Casimir inequalities for the spin-(2, ½) Heisenberg bond-alternating chain

Each cell n ∈ ℤ has spins aₙ and bₙ of lengths 2 and ½ (ħ = 1), and

H = Σₙ [2 aₙ·bₙ + bₙ·aₙ₊₁].

Bound the ground-state energy per cell, e, in exact rationals by adding angular momenta.

Bounds and percentage ranges are rounded outwards (lower ends down, upper ends up). The gap and percentages come from the printed bounds.

Averaged over n, let x = ⟨aₙ·bₙ⟩ and y = ⟨bₙ·aₙ₊₁⟩, so that e = 2x + y. A block here is two groups of spins, with one coupling inside each and one between them. The pairs in a group of total length A add up to [A(A + 1) − Σs(s + 1)]/2, and groups of lengths A ≥ B have a scalar product in [−B(A + 1), AB]. A block's lowest level is a linear inequality on the means, and a linear program combines these.

Single bonds give x ≥ −3/2 and y ≥ −3/2, so e ≥ −3 − 3/2 = −9/2 = −4.5.

Blocks of three spins:
- b₁·(a₁ + a₂) ≥ −½×(4 + 1), so x + y ≥ −5/2 (the last optimum had −3).
Then e = x + (x + y) ≥ −3/2 − 5/2 = −4. An optimal point is x = −3/2, y = −1. Such blocks of four, five or six gain nothing in x and y alone.

All two-group blocks of up to six among seven consecutive spins (ordered a₁, b₁, a₂, …), with 12 unknowns, stay at −4.

From above, take products of blocks in which two groups at full length are coupled to their least total spin. The projection theorem gives the moments, and a bond between blocks has their product. Periods of 1, 2, 3 and 4 cells were searched.
- Single spins, repeated every cell: point a₁ up and b₁ down. Then x = −1 and y = −1, so e ≤ −3.
- Pairs, repeated every cell: couple a₁ with b₁ to total spin 3/2, pointing up, so that ⟨a₁·b₁⟩ = −3/2, ⟨aᶻ₁⟩ = 9/5 and ⟨bᶻ₁⟩ = −3/10. Then x = −3/2 and y = −27/50, so e ≤ −177/50 = −3.54.
- Up to five spins: nothing lower was found.

Numerically, locally translation-invariant density matrices on 7 spins certify e ≥ −3.80712 (2 s for the best cluster tried), and a matrix-product state of bond dimension 16 certifies e ≤ −3.80683 (0.6 s). The gap between the rational bounds −4 and −177/50 is 0.460, about 12% of |e| ≈ 3.80683. By the numerical bounds, the rational lower bound's own error is 41 to 42% of that gap.

The matrix-product state has x = −1.395 and y = −1.017 (uncertified). Its excess over −4 is the sum of each inequality's slack times its multiplier:

inequality | slack | multiplier | product
x ≥ −3/2 | 0.105 | 1 | 0.105
x + y ≥ −5/2 | 0.088 | 1 | 0.088

These products, from the rounded means, add up to 0.193.

With coupling J on the y bonds, e = 2x + Jy. The inequalities above give:

J | optimal x, y | e ≥
0 to 2 | −3/2, −1 | −3 − J
2 to 8 | −1, −3/2 | −2 − (3/2)J